Onsager's bound for 120 line charges in an anisotropic harmonic trap

120 classical line charges (or point vortices) move in a plane, each of charge q = 1. A pair at distance r has the energy −qq′ ln r, and the trap gives each particle (x² + 6y²)/2. Enclose the lowest energy E₀.

Bounds are rounded outwards (lower ones down, upper ones up). Gaps come from the printed bounds.

Onsager's idea is to smear each charge over a disc of radius a. By Newton's theorem that can only lower the repulsions, and it adds the self-energy q²(1/8 − ½ ln a). The result is a charged fluid, whose energy is convex in its density, so it can't lie below the fluid's equilibrium.

The fluid. A uniform ellipse with charge Q = 120 and semi-axes X, Y has the inner field 2Q(x/X, y/Y)/(X + Y). To cancel the trap it needs X(X + Y) = 240 and Y(X + Y) = 40. So (X + Y)² = 280, X = 14.3427 and Y = 2.3905. Its energy is Q²[3/8 − ½ ln((X + Y)/2)] = 14400[3/8 − ¼ ln(70)] = −9894.583.

Smearing also raises a particle's trap energy by (7/8)qa². The two costs are least at a² = (2/7)q, when the disc has the fluid's density, and then total q²(3/8 − ½ ln a). So a = 0.5345, and with the unrounded a each particle costs 0.68819. Subtracting 82.583 gives E₀ ≥ −9977.166.

The best of 300 numerical descents gives −9977.166 ≤ E₀ ≤ −9976.721. Smearing adds 8.571 to each of its second moments Σqx², which the table compares with the fluid's.
axis | fluid's edge | farthest particle | fluid's moment | crystal's | smeared crystal's
x | 14.34 | 13.83 | 6171 | 6164 | 6173
y | 2.39 | 1.91 | 171.4 | 162.7 | 171.3

Overlapping discs account for 13.7% of the gap (uncertified, from unrounded values): 257 pairs within 1.07, the closest at 0.90. The rest is the smeared crystal's energy above the fluid's. Relative to Σq² = 120, the gap is 0.37%. Other shapes, each at its best size, do no better:
smearing | lower bound | gap
hollow rings | −9982.97 | 5.2%
Gaussian clouds | −9979.49 | 2.3%